Barta's bound for the Heisenberg model on a polyhedron of 10 quadrilaterals and 4 hexagons

For 20 spins 1/2, H = Σ Sᵢ·Sⱼ over 32 bonds: the path 1–2–…–20, 1–6, 1–8, 2–19, 3–18, 4–15, 5–14, 7–12, 9–20, 10–17, 11–16, 13–16, 15–18, 17–20. Bound the lowest energy E with total Sᶻ = 0, and the step from E to the lowest energy with Sᶻ = 1.

Bounds are rounded outwards (lower ones down, upper ones up) unless marked “about”. Errors and the step's range come from the printed bounds.

Rotating the sublattice {1,3,5,7,9,11,13,15,17,19} by π about z (Marshall) makes every exchange element −1/2, so E ≥ min Hψ/ψ for any ψ > 0 on the 184,756 configurations with 10 spins down. By Lieb–Mattis the ground state has spin (10 − 10)/2 = 0, so E is its energy. If a counts antiparallel bonds, ψ = 1 has Hψ/ψ = 8 − a. As a is at most 32 and averages 32×2×10×10/(20×19) = 320/19, −24 ≤ E ≤ −8.842.

Take ψ = tᵃ with t = 1.28. Exchanging an antiparallel bond's spins adds −½t^(the change in a) to the diagonal energy. The worst configuration at 12 of the 24 values of a:
a | configurations | down spins of the worst | Hψ/ψ
32 | 2 | {1,3,5,7,9,11,13,15,17,19} | −8 − ½(20t⁻⁴ + 8t⁻⁵ + 4t⁻⁶) ≥ −13.345
27 | 24 | {1,3,5,7,9,11,13,15,17,18} | −5.5 − ½(t⁵ + 1 + t⁻¹ + 3t⁻² + 3t⁻³ + 16t⁻⁴ + 2t⁻⁵) ≥ −13.011
25 | 192 | {2,5,6,8,9,11,13,15,17,18} | −4.5 − ½(2t + 4 + 2t⁻¹ + 8t⁻² + 2t⁻³ + 5t⁻⁴ + 2t⁻⁵) ≥ −12.702
23 | 1560 | {2,4,6,8,10,12,14,15,17,18} | −3.5 − ½(t⁴ + t³ + t² + t + 3 + t⁻¹ + 7t⁻² + 8t⁻⁴) ≥ −12.867
21 | 7056 | {1,3,6,9,11,12,14,15,17,18} | −2.5 − ½(t⁵ + t + 11 + 2t⁻¹ + 4t⁻² + t⁻³ + t⁻⁴) ≥ −12.785
19 | 18,904 | {1,3,6,9,10,12,14,15,17,18} | −1.5 − ½(t⁵ + 3t² + 2t + 10 + 3t⁻²) ≥ −12.872
17 | 28,704 | {1,3,6,7,10,12,14,15,17,18} | −0.5 − ½(t⁵ + t³ + 5t² + t + 9) ≥ −12.503
15 | 23,016 | {1,2,4,8…12,14,15} | 0.5 − ½(t⁵ + 3t⁴ + t³ + 3t² + 7) ≥ −12.251
13 | 9504 | {1,2,3,4,8,9,10,11,14,15} | 1.5 − ½(t⁵ + 4t⁴ + t³ + 5t² + t + 1) ≥ −11.872
11 | 2256 | {1,4,5,6,8,9,10,11,14,15} | 2.5 − ½(t⁵ + 5t⁴ + 4t² + t) ≥ −9.846
9 | 288 | {1,4…10,14,15} | 3.5 − ½(7t⁴ + t³ + t²) ≥ −7.764
7 | 16 | {1…8,14,15} | 4.5 − ½(5t⁴ + t³ + t²) ≥ −4.079
The other values of a give at least −13.277, so E ≥ −13.345.

For comparison, H is the sum of the stars of 3 and 4 bonds around {1,3,5,7,9,11,13,15,17,19}, with the minima −(3 + 2)/4 and −(4 + 2)/4, so E ≥ −8×1.25 − 2×1.5 = −13.

The eigenvector certifies −11.83732 ≤ E ≤ −11.83731. Barta's and Rayleigh's bounds, each optimized, with parameters counted after symmetry and errors relative to that upper end:
  tᵃ (1 parameter, 0.4 s): −13.292 (12%) and −11.437 (3.4%)
  a factor per bond (6 parameters, 0.5 s): −13.030 (10%) and −11.485 (3.0%)
  + pairs at distance 2 (15 parameters, 0.8 s): −12.908 (9.0%) and −11.615 (1.9%)
  + all pairs (29 parameters, 2 s): −12.501 (5.6%) and −11.700 (1.2%)
Rayleigh's best t is about 1.398, and at its unrounded value Barta's bound is about −17.4.

With 9 spins down, such functions give [−12.094, −11.357]. So by them alone the singlet–triplet gap lies between −12.094 + 11.7 = −0.394 and −11.357 + 12.501 = 1.144, which doesn't even show its sign. That sector's eigenvector certifies [−11.41931, −11.41930], and the two eigenvectors narrow the difference to [0.418, 0.41802].